The first electron miniband of a GaAs/AlGaAs superlattice with five layers in 20 nm

At zero in-plane momentum, an electron's envelope u(z) has H = −(d/dz) p (d/dz) + V, with p = (38.1/m) meV nm² for a relative mass m. These model layers repeat without end:

layer | material | d (nm) | V (meV) | m
1 | Al0.2Ga0.8As | 2.5 | 165 | 0.084
2 | GaAs | 5 | 0 | 0.067
3 | Al0.1Ga0.9As | 5 | 85 | 0.075
4 | Al0.2Ga0.8As | 2.5 | 165 | 0.084
5 | GaAs | 5 | 0 | 0.067

Enclose miniband 1 for all Bloch vectors, in meV.

All bounds are rounded outwards (lower ones down, upper ones up). Widths, gaps and percentages come from the printed bounds.

A free (Neumann) cut lets u jump, so it can only lower the levels. A hard (Dirichlet) one forces u = 0, and can only raise them. Neither leaves any dependence on the Bloch vector. Cutting all five interfaces leaves boxes with levels V + p(jπ/d)², from j = 0 if free and j = 1 if hard. Here p ≈ 453.6, 568.7, 508.0, 453.6, 568.7 and pπ²/d² ≈ 716.3, 224.5, 200.6, 716.3, 224.5. Rounded outwards, the free levels start 0, 0 and the hard ones 225, 225.

Cutting through the middles of layers 1 and 4 leaves two wells.

between layers | lowest free levels ≥ | lowest hard levels ≤
1 and 4 | 45.2 | 64.7, 186.5
4 and 1 | 44.2, 193.7 | 96.7

Sorted, these put miniband 1 in [44.2, 64.7] and miniband 2 above 45.2, which doesn't separate them.

Each level is certified by a count. A layer's solution with end values u and w gives ⟨H − E⟩ = a(u² + w²) − 2buw, where q = √(|E − V|/p), a = pq cot qd and b = pq/sin qd (hyperbolic if E < V). Adding these forms gives an exact Schur complement, a cyclic matrix in which neighbouring interfaces couple by −b (the last by +b if u is antiperiodic). So the levels below E number Σ ⌊qd/π⌋, over layers with E > V, plus that matrix's negative pivots (Wittrick–Williams).

By Floquet theory the bottom of miniband 1 is the first periodic level. At E = 46.4, with p and q unrounded in the later columns:

layer | E − V | q | qd | a | b
1 | −118.6 | 0.5114 | 1.278 | 270.93 | 140.04
2 | 46.4 | 0.2856 | 1.428 | 23.31 | 164.10
3 | −38.6 | 0.2757 | 1.378 | 159.03 | 75.37
4 | −118.6 | 0.5114 | 1.278 | 270.93 | 140.04
5 | 46.4 | 0.2856 | 1.428 | 23.31 | 164.10

From the interface before layer 1, the diagonal is 294.24, 294.24, 182.34, 429.96, 294.24 and the corner entry −164.10. These rounded entries have pivots 294, 228, 64.0, 341, 1.6, of the same signs as the exact ones, so the count is 0 + 0 = 0 and the bottom is above 46.4.

The top of miniband 1 is the first antiperiodic level. At E = 50.3:

layer | E − V | q | qd | a | b
1 | −114.7 | 0.5029 | 1.257 | 268.250 | 141.186
2 | 50.3 | 0.2974 | 1.487 | 14.195 | 169.720
3 | −34.7 | 0.2614 | 1.307 | 153.764 | 77.562
4 | −114.7 | 0.5029 | 1.257 | 268.250 | 141.186
5 | 50.3 | 0.2974 | 1.487 | 14.195 | 169.720

From the interface before layer 1, the diagonal is 282.445, 282.445, 167.959, 422.014, 282.445 and the corner entry 169.720. These rounded entries have pivots 282, 212, 32.0, 234, −0.19, of the same signs as the exact ones, so the count is 0 + 1 = 1 and the top is below 50.3.

Bisecting on the same count gives the levels for each choice of cut:

cut at | bottom ≥ | top ≤ | excess over the last row's width | time
every interface | 0 | 225 | 5729% | –
every barrier | 44.2 | 64.7 | 431% | 0.2 s
middle of layer 1 only | 45.2 | 62.5 | 348% | 73 ms on average
middle of layer 2 only | 45.7 | 62.9 | 346% | –
middle of layer 3 only | 42.9 | 53.5 | 175% | –
middle of layer 4 only | 44.77 | 50.78 | 56% | –
middle of layer 5 only | 44.93 | 54.06 | 137% | –
no cut | 46.44 | 50.30 | – | 61 ms

The free cut in layer 4 loses about 1.7 at the bottom. Adding γu² just after it and subtracting γu² just before it changes nothing in the uncut crystal, but makes the bound 46.02 at γ = 50, 46.44 at γ = 100 and 39.11 at γ = 200 meV nm. These γ are chosen from the uncut crystal's edge state, as about half, once and twice its p(du/dz)/u ≈ 100 there.

With no cut, the bottom is also at most 46.45 and the top at least 50.29, so the width lies in [3.84, 3.86]. Miniband 2 starts in [66.55, 66.56], so the gap above lies in [16.25, 16.27].